Quantum free energy of a double well coupled linearly to an oscillator at T = 1/3

With ħ and Boltzmann's constant 1, H = (p_x² + p_y²)/2 + V on the whole plane, and V = −2x² + 2(−(1/2)x + y)² + (1/4)x⁴. Bound F = −T ln Z, where Z = tr e^(−H/T).

Bounds are rounded outwards (lower ones down, upper ones up), and the gaps between them come from the printed numbers, unless stated otherwise.

Expanded, V = (1/4)x⁴ − (3/2)x² − 2xy + 2y².

Take a Gaussian state centred at (93/50, 23/25) with covariances [9/50, 1/25; 1/25, 13/50] in position and [325/226, −25/113; −25/113, 225/226] in momentum. By Wick, ⟨x⁴⟩ ≈ 15.8024, ⟨x²⟩ ≈ 3.6396, ⟨xy⟩ ≈ 1.7512 and ⟨y²⟩ ≈ 1.1064, so ⟨H⟩ ≈ 1.21681 + 3.95060 − 5.45940 − 3.50240 + 2.21280 ≈ −1.58159. The covariances' product has eigenvalues (n + ½)² = 1/4, 1/4, and those Bose occupations give the entropy S = Σ[(n + 1)ln(n + 1) − n ln n] = 0. Any state has ⟨H⟩ − TS ≥ F (Gibbs–Bogoliubov), so F ≤ −1.5815.

Oscillator states |n,m⟩ of frequencies 14/5 and 2 about (28/15, 14/15) have ⟨H⟩ ≈ 0.047832n² + 2.7788n + 2m − 1.5442, whose lowest values are −1.544, 0.456, 1.282, 2.456, 3.282, 4.205. By Peierls's inequality their Boltzmann factors sum to at most Z, so all those with n, m ≤ 17 together give F ≤ −1.5450.

From below, V = (11/20)x² − 2xy + 2y² − 1681/400 + P with P = (1/4)(x² − 41/10)² ≥ 0. Dropping P lowers every level, and leaves a harmonic well with floor −1681/400, Hessian [11/10, −2; −2, 4] and ω² = (51 − √2441)/20, (51 + √2441)/20. The floor plus Σ T ln(2 sinh(ω/2T)), about −4.20250 − 0.04553 + 1.11990, gives F ≥ −3.1282.

Golden–Thompson, tr e^(A+B) ≤ tr e^A e^B, puts F above its classical value: Z ≤ (T/2π) ∫e^(−V/T). The first factor is 0.05305, and interval arithmetic puts the integral at most 122648, so F ≥ −2.9269.

Jensen's inequality for paths about their centroid (Feynman–Hibbs) smears V with variance 1/(12T) = 1/4 into (1/4)x⁴ − (9/8)x² − 2xy + 2y² + 11/64. The same formula then bounds Z from below, with an integral of at least 1390.6, so F ≤ −1.4336.

Another split, picked for its gap in a larger basis, is V = (5/4)x² − 2xy + 2y² − 121/16 + P with P = (1/4)(x² − 11/2)². Now keep P, and let Π project on the harmonic well's states of few quanta. The levels of ΠHΠ bound F from above. Replacing P by the smaller PΠ(ΠPΠ)⁻¹ΠP (Bazley–Fox) bounds it from below, and changes only finitely many harmonic levels, so the rest sum exactly. Gaps are relative to the estimated mean energy above V's minimum, Δ ≈ 2.41.
quanta | states | F ≥ | F ≤ | gap/Δ | time
1 | 3 | −3.861 | 0.165 | 167% | <0.01 s
2 | 6 | −2.996 | −0.763 | 93% | <0.01 s
4 | 15 | −1.966 | −1.658 | 13% | <0.01 s
6 | 28 | −1.872 | −1.769 | 4.3% | <0.01 s
8 | 45 | −1.840 | −1.820 | 0.83% | 0.01 s
12 | 91 | −1.8349 | −1.8334 | 0.062% | 0.03 s
16 | 153 | −1.83450 | −1.83431 | 0.0079% | 0.07 s
22 | 276 | −1.8344489 | −1.8344442 | 0.00020% | 0.2 s
30 | 496 | −1.8344480 | −1.8344476 | 1.7×10⁻⁵% | 0.9 s
With 91 states the first levels lie in [−1.605, −1.602], [−1.600, −1.597], [0.065, 0.069], [0.14, 0.16], [0.966, 0.970], [1.180, 1.187]. With the first split, 45 states would leave an unrounded gap of 30% of Δ. That split's harmonic bound beats the first row's lower bound.

These are the bounds on F over a range of temperatures, with each simple method's parameters chosen anew.
T | harmonic: F ≥ | classical: F ≥ | 496 states | Gaussian: F ≤ | Peierls: F ≤ | Hibbs: F ≤
2/3 | −3.638 | −2.794 | [−2.130, −2.129] | −1.635 | −1.582 | −2.044
1/3 | −3.129 | −2.927 | [−1.835, −1.834] | −1.581 | −1.545 | −1.433
1/6 | −2.942 | −3.231 | [−1.717, −1.716] | −1.581 | −1.544 | −0.397
1/12 | −2.878 | −3.500 | [−1.660, −1.659] | −1.581 | −1.544 | 1.436